Energy bounds for the spin-½ XXZ chain with bonds from the substitution A → AAB, B → ABA

An infinite chain has spins Sₙ of length ½ (ħ = 1). A bond of type A adds SˣₙSˣₙ₊₁ + SʸₙSʸₙ₊₁ + 0.5 SᶻₙSᶻₙ₊₁ to H, and one of type B adds −2 (SˣₙSˣₙ₊₁ + SʸₙSʸₙ₊₁) − SᶻₙSᶻₙ₊₁. The letters are those of the infinite word that A → AAB, B → ABA generates. Bound the ground-state energy per site, e.

Bounds are rounded outwards (lower ones down, upper ones up). Gaps come from the printed bounds.

The word begins AABAABABAAABAABABAAABABA. The letter counts transform by [[2, 2], [1, 1]], with leading eigenvalue 3, so A and B have frequencies 2/3 and 1/3. Counting longer words in the substituted ones gives theirs likewise. Share each term equally among the windows of three spins that hold it. H is the sum of the windows' operators, so e is at least the mean of their lowest levels.

bonds | frequency | operator | lowest level
AA | 1/3 | 0.5 (Sˣ₁Sˣ₂ + Sʸ₁Sʸ₂) + 0.25 Sᶻ₁Sᶻ₂ + 0.5 (Sˣ₂Sˣ₃ + Sʸ₂Sʸ₃) + 0.25 Sᶻ₂Sᶻ₃ | −(1 + √33)/16 ≈ −0.4215
AB | 1/3 | 0.5 (Sˣ₁Sˣ₂ + Sʸ₁Sʸ₂) + 0.25 Sᶻ₁Sᶻ₂ − (Sˣ₂Sˣ₃ + Sʸ₂Sʸ₃) − 0.5 Sᶻ₂Sᶻ₃ | −0.5005
BA | 1/3 | −(Sˣ₁Sˣ₂ + Sʸ₁Sʸ₂) − 0.5 Sᶻ₁Sᶻ₂ + 0.5 (Sˣ₂Sˣ₃ + Sʸ₂Sʸ₃) + 0.25 Sᶻ₂Sᶻ₃ | −0.5005

So e ≥ −0.4742.

From above, cut the chain into blocks in symmetrized ground states, so that cut bonds average to zero. For example, open blocks have ground energies −0.625 for A, −0.750 for B, −1.356 for AAA, −1.492 for AAB, −1.500 for ABA and −1.639 for BAB. Optimized cuts give e ≤ −0.341 for blocks of up to 2 spins, −0.380 for 4, −0.397 for 6, −0.402 for 8, −0.407 for 10, −0.411 for 12 and −0.413 for 14. With up to six, the main blocks are ABABA (41% of the spins), ABAAB (33%) and BAAAB (25%). After 6 substitutions A and B become blocks of 729 and 729 spins that tile the chain with the frequencies of A and B. On them, matrix-product states of bond dimension 16 have energies of at most −310.90 and −310.75, so the mean energy over the mean length gives e ≤ −0.426.

In the optimized lower bounds below, each window may pass to the next any operator on their common spins, which can beat the shares printed above. A gap is the distance to −0.426, as a fraction of |e| ≈ 0.426.

spins | words | equal shares | gap | optimized | gap | time
3 | 3 | −0.4742 | 11% | −0.4742 | 11% | 0.07 s
4 | 5 | −0.499 | 17% | −0.473 | 11% | 0.2 s
5 | 7 | −0.458 | 7.5% | −0.446 | 4.7% | 0.4 s
6 | 9 | −0.468 | 9.9% | −0.446 | 4.7% | 0.8 s
7 | 11 | −0.451 | 5.9% | −0.437 | 2.6% | 12 s

Hence −0.437 ≤ e ≤ −0.426. The lower bound comes from the optimized windows of seven spins in this table, by a separate certificate that is not printed.